Temple and Schur bounds for Cu₄Cr as a fan of 3 triangles

Sites 1, 2, 3, 4 are Cu²⁺ (s = 1/2); site 5 is Cr³⁺ (s = 3/2). H = Σ J Sᵢ·Sⱼ over 7 bonds (model values, cm⁻¹):
J = 44 on 3–4
J = 40 on 1–2, 2–3
J = 10 on 1–5, 2–5, 3–5, 4–5
Bound E(S), the lowest energy of total spin S, and find the ground state's spin.

Bounds are rounded outwards (lower ones down, upper ones up), and the squared elements w and the terms of Schur's sum are rounded up. Errors and differences come from the printed numbers.

With S(…) summing spins, H is H₀ = 44 S₃·S₄ + 40 S(1,3,4)·S₂ + 10 S(1,2,3,4)·S₅ plus V = −40 S₂·S₄. If S(3,4), S(1,3,4) and S(1,2,3,4) have spins a, b and c, H₀ has Kambe's levels ε = 22 a(a+1) − 20 b(b+1) + 15 c(c+1) + 5 S(S+1) − 66.75. Also −40 S₂·S₄ ≥ −40×(1/2)×(1/2) = −10.

By Weyl, a sector's nth level is at least its nth ε − 10; ρ is this bound for n = 2. Its first Kambe state has ⟨H⟩ = η ≥ E, where each bond of V adds J × projection factors × the dot product of the groups it joins. V's squared elements w to other states follow from 6j symbols, and only nonzero ones are listed. Temple gives E ≥ η − Σw/(ρ − η) if η < ρ. The Schur complement gives E ≥ L if L < ρ and Σ w/(ε − 10 − L) ≤ η − L.

S = 3/2, 6 multiplets: (a, b, c) = (0, 1/2, 0) at ε = −63, (1, 3/2, 1) at −49, (0, 1/2, 1) at −33, (1, 1/2, 0) at −19, …
  η = −63 + 0 = −63, and ρ = −59.
  To (1, 1/2, 0) at −19: w = 40²×3/16 = 300
  Temple: E ≥ −63 − 300/4 ≥ −138.00, worse than Weyl's −73.
  Schur: L = −70.27 works, as 300/41.27 ≤ 7.27 ≤ 7.27.

S = 1/2, 4 multiplets: (a, b, c) = (1, 3/2, 1) at ε = −64, (0, 1/2, 1) at −48, (1, 1/2, 1) at −4, (1, 3/2, 2) at −4.
  η = −64 − 40×(1/3)×(−5/4) = −142/3, between −47.334 and −47.333, and ρ = −58.
  To (0, 1/2, 1) at −48: w = 40²×1/6 < 266.7
  To (1, 1/2, 1) at −4: w = 40²×1/18 < 88.89
  Temple fails, as η ≥ ρ.
  Schur: L = −70.41 works, as 266.7/12.41 + 88.89/56.41 ≤ 21.491 + 1.576 = 23.067 ≤ 23.076.

Diagonalization certifies −67.3869 ≤ E(3/2) ≤ −67.3868. Errors from that upper end, relative to η − E ≈ −63 + 67.3868 = 4.3868, with Schur and Ritz keeping the lowest Kambe states exactly:
  Weyl: ≥ −73 (128%)
  Temple: ≥ −138.00 (1610%)
  1 to 3 states: ≥ −70.27 (66%), ≤ −63 (100%)
  4 states: ≥ −67.3869 (<0.01%), ≤ −67.3868 (<0.01%)
Second-order perturbation theory, −63 − 300/44 ≈ −69.82, is too low by 55% of η − E.

For other spins Weyl gives E(5/2) ≥ −34 from (1, 3/2, 1), E(7/2) ≥ 61 from (1, 3/2, 2). That leaves S = 1/2 and 3/2 open. With every sector diagonalized, E(3/2) ≤ −67.3868 and any other spin has E ≥ −64.123, so 3/2 is lowest, by at least 3.2638 cm⁻¹.